Where the heavier nuclei go in HeH₅⁶⁺ as a piece of the triangular lattice

Sites 1–6 are fixed in the xy plane at (0,0), (1,1), (3,1), (5,1), (7,1) and (8,2), with x in units of 0.45 and y in units of 0.45√3. Arrangement I has He on 1; II has He on 2; III has He on 3. The other sites hold protons. An electron in ℝ³ has H = −½Δ − Σ Zᵢ/rᵢ in atomic units, Zᵢ being the 6 charges and rᵢ its distances to them. How do I, II and III rank by the ground energy E, and by E + U with the nuclear repulsion U?

Bounds are rounded outwards (lower ones down, upper ones up). Differences and the percentage come from the printed bounds.

First, each one's point group, its repulsion, and the upper bound from an atomic orbital exp(−Zᵢrᵢ) on the best site:
I (Cs): U = 6/0.9 + 3/√2.43 + 2/1.8 + 3/√5.67 + 1/2.7 + 3/√10.53 + 2/√15.39 is in [12.7668, 12.7669]. Site 1 feels the potential 1/0.9 + 1/1.56 + 1/2.38 + 1/3.24 + 1/3.92 ≈ 2.74, and gives E ≤ −4.64.
II (Cs): U = 7/0.9 + 2/√2.43 + 3/1.8 + 2/√5.67 + 2/2.7 + 3/√10.53 + 1/√15.39 is in [13.4875, 13.4876]. Site 2 feels the potential 2/0.9 + 1/1.8 + 1/2.7 + 1/3.24 ≈ 3.46, and gives E ≤ −5.28.
III (Cs): U = 7/0.9 + 3/√2.43 + 3/1.8 + 3/√5.67 + 1/2.7 + 2/√10.53 + 1/√15.39 is in [13.8704, 13.8705]. Site 3 feels the potential 2/0.9 + 1/1.56 + 1/1.8 + 1/2.38 ≈ 3.84, and gives E ≤ −5.66.

By Lieb's monotonicity theorem, E can't fall if none of the 15 distances shrinks. No matching of equal nuclei does that for any two of I, II and III.

Write E = −k²/2. Relative to −½Δ + k²/2, each k/rᵢ has the eigenvalue 1/n on the nth shell of Sturmians (hydrogen orbitals with exponent k) about its site. Raising these to 1/(N+1) past shell N can only strengthen the attraction, and dropping them only weaken it, so finite matrices enclose E (Birman–Schwinger). The table has these enclosures, and how many of the 3 pairs they order.
N | I | II | III | by E | by E+U | time
2 | [−7.00, −3.56] | [−7.19, −3.92] | [−7.20, −4.02] | 0 | 0 | 50 ms
4 | [−5.48, −4.48] | [−5.89, −4.89] | [−6.03, −5.25] | 0 | 0 | 70 ms
6 | [−5.18, −4.84] | [−5.63, −5.29] | [−5.88, −5.66] | 3 | 1 | 0.2 s
8 | [−5.12, −4.97] | [−5.57, −5.43] | [−5.836, −5.756] | 3 | 2 | 0.7 s
10 | [−5.089, −5.022] | [−5.548, −5.482] | [−5.823, −5.782] | 3 | 3 | 2.6 s

With the best bounds above, the differences in E are II − III in [0.23, 0.35] and I − II in [0.39, 0.53]. So III < II < I. The widest enclosure is 9.7% of the least difference between III and I, 0.693. The differences in E + U are II − I in [0.19, 0.33] and III − II in [0.04, 0.15]. So I < II < III.